Rydberg blockade on a 13-site patch of the triangular lattice, at detuning Δ = 1

13 atoms sit on a triangular grid of spacing 1 (dots are empty):
   .   .   1   .
 2   3   4   5   .
   6   7   8   9
 .  10  11  12  13
A radius of 1.3 blockades 25 pairs. No such pair may be doubly excited. In units of half the Rabi frequency, H = −Σ σˣᵢ − Δk on the allowed configurations, where k counts excited atoms and Δ = 1. Bound the lowest energy E₀.

Bounds, including those on Hψ/ψ, ⟨k⟩ and the cliques' levels, are rounded outwards (lower ones down, upper ones up). Widths come from the printed bounds.

Keeping the blockade only inside the cliques {1,4,5}, {2,3,6}, {7,10,11}, {8,9,12}, {13} enlarges the space, which can only lower the energy. Each clique is then a superatom whose drive grows as √size, with lowest level −(1 + √(1 + 4×3))/2 > −2.303 and −(1 + √(1 + 4×1))/2 > −1.619, so E₀ ≥ −4×2.303 − 1.619 = −10.831.

Off-diagonal elements are ≤ 0, so E₀ ≥ min Hψ/ψ for any ψ > 0 (Barta). The N(k) configurations with k excitations leave at most F(k) atoms free to be excited. Take ψ = 0.84ᵏ. Then Hψ/ψ (last column) is lowest for an excited set that leaves the most free:
k | N | such a set | its free atoms | F | −k/0.84 − k − 0.84F ≥
0 | 1 | {} | {1…13} | 13 | −10.92
1 | 13 | {1} | {2,3,6…13} | 10 | −10.6
2 | 53 | {1,2} | {7…13} | 7 | −10.27
3 | 80 | {1,2,10} | {8,9,12,13} | 4 | −9.94
4 | 39 | {1,8,10,13} | {2,3} | 2 | −10.45
5 | 2 | {1,2,8,10,13} | {} | 0 | −10.96
So this ψ gives E₀ ≥ −10.96. From above, ψ = 0.8ᵏ weights the rows by N×0.64ᵏ ≈ 1, 8.32, 21.7, 21.0, 6.54, 0.215. The unrounded weights give ⟨k⟩ ≥ 2.4149, so E₀ ≤ −(1 + 2/0.8)⟨k⟩ ≤ −8.45.

Now let ψ be any function of k. Barta gives E₀ ≥ −10.28 if every ratio r(k) = ψ(k+1)/ψ(k) has F(k)r(k) ≤ 10.28 − k − k/r(k−1). Rounding each down:
  r(0) = 10.28/13 → 0.79
  r(1) = (10.28 − 1 − 1/0.79)/10 → 0.801
  r(2) = (10.28 − 2 − 2/0.801)/7 → 0.826
  r(3) = (10.28 − 3 − 3/0.826)/4 → 0.912
  r(4) = (10.28 − 4 − 4/0.912)/2 → 0.947
and finally 10.28 − 5 − 5/0.947 ≈ 0.00017 ≥ 0. This is a tridiagonal eigenproblem with squared off-diagonals (k+1)F(k) = 13, 20, 21, 16, 10. Rayleigh's upper bound replaces F(k) by its mean (k+1)N(k+1)/N(k), giving 13, 2²×53/13 ≈ 16.3, 3²×80/53 ≈ 13.6, 4²×39/80 ≈ 7.80, 5²×2/39 ≈ 1.28.

Or each excited atom brings its own factor:
atoms | neighbours | factor | true occupation ≈
1 | 1: {4,5} | 1.01 | 0.55
2 | 2: {3,6} | 0.83 | 0.38
13 | 13: {9,12} | 1.01 | 0.53
10 | 10: {6,7,11} | 1.01 | 0.49
3 | 3: {2,4,6,7} | 0.83 | 0.22
5 | 5: {1,4,8,9} | 0.61 | 0.07
6 | 6: {2,3,7,10} | 0.65 | 0.04
9 | 9: {5,8,12,13} | 0.65 | 0.06
11 | 11: {7,8,10,12} | 0.65 | 0.09
12 | 12: {8,9,11,13} | 0.61 | 0.05
4 | 4: {1,3,5,7,8} | 0.65 | 0.04
7 | 7: {3,4,6,8,10,11} | 0.61 | 0.04
8 | 8: {4,5,7,9,11,12} | 1.01 | 0.34
Of the 188 configurations, none is worse than the first of these three:
  {1,3,8,10,13} excited, none free: −5 − 4/1.01 − 1/0.83 ≥ −10.166
  {1,2,8,10,13} excited, none free: −5 − 4/1.01 − 1/0.83 ≥ −10.166
  {4,6,9,11} excited, none free: −4 − 4/0.65 ≥ −10.154
So E₀ ≥ −10.166, against −10.96 with one factor.

Barta's and Rayleigh's bounds, each optimized separately, with parameters counted after symmetry and widths relative to the 3.8809 that driving provably gains below −5:
  ψ(k), from the two tridiagonal eigenvalues (5 parameters): [−10.2794, −8.4971], 46%
  a factor per excited atom (13 parameters): [−10.1455, −8.8265], 34%
  × a function of k (17 parameters): [−9.6019, −8.8403], 20%
  × a factor per free atom (27 parameters): [−9.0591, −8.8755], 4.7%
  × pair factors at distance 2 in the blockade graph (49 parameters): [−8.9858, −8.8779], 2.8%
  eigenvector (all 188 configurations): [−8.8810, −8.8809]

Elsewhere ψ(k) gives [−2.80, −2.62] at Δ = −4, [−7.59, −6.39] at Δ = 0, [−13.78, −11.46] at Δ = 2 and [−100.50, −100.06] at Δ = 20. For large Δ the ends approach −5Δ − 10/Δ and −5Δ − 1.28/Δ.